Closed-form bounds for a 15-site piece of the square lattice in the Hubbard model

The sites, with one orbital each, lie on a square grid:

 1   2   3
 4   5   6
 7       8   9  10
11  12  13  14  15

The 19 nearest-neighbour bonds are 1–2–3, 4–5–6, 8–9–10, 11–12–13–14–15, 1–4, 2–5, 3–6, 4–7, 6–8, 7–11, 8–13, 9–14 and 10–15. The Hamiltonian is H = −t Σ hᵢⱼ + U Σ nᵢ↑nᵢ↓, where hᵢⱼ = Σσ (c†ᵢσ cⱼσ + h.c.) hops along a bond. Here t = 1 and U = 3, so energies are in units of t.

We bracket E₀, the lowest energy of this finite lattice model with 15 electrons, from the bond graph and its spectrum. Working figures are rounded, while bounds come from interval arithmetic.

Bounds are rounded outwards (lower ones down, upper ones up), and working figures to the nearest. Gaps and percentages come from the printed bounds, and a percentage after “at least” is rounded down.

The graph is bipartite, with the eight sites 1, 3, 5, 7, 8, 10, 12 and 14 on one sublattice and seven on the other, so by Lieb's theorem the ground state has spin 1/2. Its adjacency matrix A has one zero eigenvalue, and the others are ±x, where y = x² solves y⁷ − 19y⁶ + 132y⁵ − 417y⁴ + 619y³ − 403y² + 103y − 6 = 0. So x = 2.6756, 2.3901, 1.6940, 1.4354, 0.7952, 0.6969 and 0.2842. Dropping the repulsion gives E₀ ≥ −2Σx ≥ −19.943.

Langer and Mattis's bound splits H − 11.25 by spin, into two copies of Tσ + 0.75Σsᵢ(nᵢσ − ½), where Tσ is one spin's hopping and sᵢ = 2nᵢ,−σ − 1 = ±1 is conserved. With s the diagonal matrix of those signs, each is at least −½tr√(A² + 0.5625 − 0.75(As + sA)). Changing sign on one sublattice reverses only the last term, so by concavity it can be dropped:
E₀ ≥ 11.25 − tr√(A² + 0.5625) ≈ 11.25 − 2(2.7787 + 2.5050 + 1.8526 + 1.6195 + 1.0931 + 1.0238 + 0.8020) − 0.75 = −12.8494, and the certified bound is E₀ ≥ −12.850.

Counting closed walks avoids the eigenvalues. From tr A² = 38, Jensen's inequality gives E₀ ≥ 11.25 − 15√(38/15 + 0.5625) ≥ −15.143. The graph has 19 bonds, 31 two-bond paths, 51 three-bond paths, eight three-armed stars, four 4-cycles, 12 tailed 4-cycles and two 6-cycles, so tr A⁴ = 2×19 + 4×31 + 8×4 = 194 and tr A⁶ = 2×19 + 12×31 + 6×51 + 12×8 + 48×4 + 12×12 + 12×2 = 1172. The Gauss rule with these moments of y = x² has nodes at the roots of 733y² − 5104y + 3450, 0.7586 and 6.2046, with weights 10.1118 and 4.8882. It can only overestimate √(y + 0.5625), whose fourth derivative is negative, so E₀ ≥ −13.089, which recovers 90% of the 2.293 that Jensen lost.

For upper bounds, let the two spins fill the negative levels of −A with opposite staggered potentials ±Δ. At Δ = 1, with ω = √(x² + Δ²), each eigenvalue ±x contributes −x²/ω to the hopping energy and Δ/ω to the total staggered moment.

x | eigenvalues | ω | x²/ω | Δ/ω
2.6756 | 2 | 2.856 | 2.507 | 0.350
2.3901 | 2 | 2.591 | 2.205 | 0.386
1.6940 | 2 | 1.967 | 1.459 | 0.508
1.4354 | 2 | 1.749 | 1.178 | 0.572
0.7952 | 2 | 1.278 | 0.495 | 0.782
0.6969 | 2 | 1.219 | 0.398 | 0.820
0.2842 | 2 | 1.040 | 0.078 | 0.962
0.0000 | 1 | 1.000 | 0.000 | 1.000

The hopping energy is −16.640, and the moment per site is m = 0.6507. Each site's double occupancy is (1 − mᵢ²)/4, and uneven moments only lower the total, so this spin-density wave's repulsion is at most 11.25(1 − m²) ≈ 6.487, and E₀ ≤ −10.152. A self-consistent unrestricted determinant reaches −10.177, with |n↑ − n↓| = 0.70 (1, 3, 10, 15), 0.68 (5), 0.65 (9, 14), 0.63 (7, 12), 0.62 (2), 0.61 (11), 0.57 (6, 8) and 0.56 (4, 13) on the sites in brackets.

A product of singlets puts the two-electron ground state on 2–5, 3–6, 4–7, 8–13, 9–14, 10–15 and 11–12 (1.5 − √6.25 = −1.0000 each), and leaves one electron on site 1. The other 12 bonds average to zero, so E₀ ≤ −7.000.

With the unrestricted determinant, −12.850 ≤ E₀ ≤ −10.177, a gap of 26% of that state's binding energy from separate sites. A matrix-product state of bond dimension 200 reaches −11.333, so at least 43% of that gap is on the upper side. The ground state is also a trial state at any other U′, with energy E₀ + (U′ − 3)D, where D = Σ⟨nᵢ↑nᵢ↓⟩. Langer and Mattis's bound is −18.320 at U′ = 0.5 and −8.004 at U′ = 7.5, so (−8.004 + 11.333)/4.5 ≤ D ≤ (−11.333 + 18.320)/2.5. The mean double occupancy D/15 therefore lies between 0.049 and 0.187.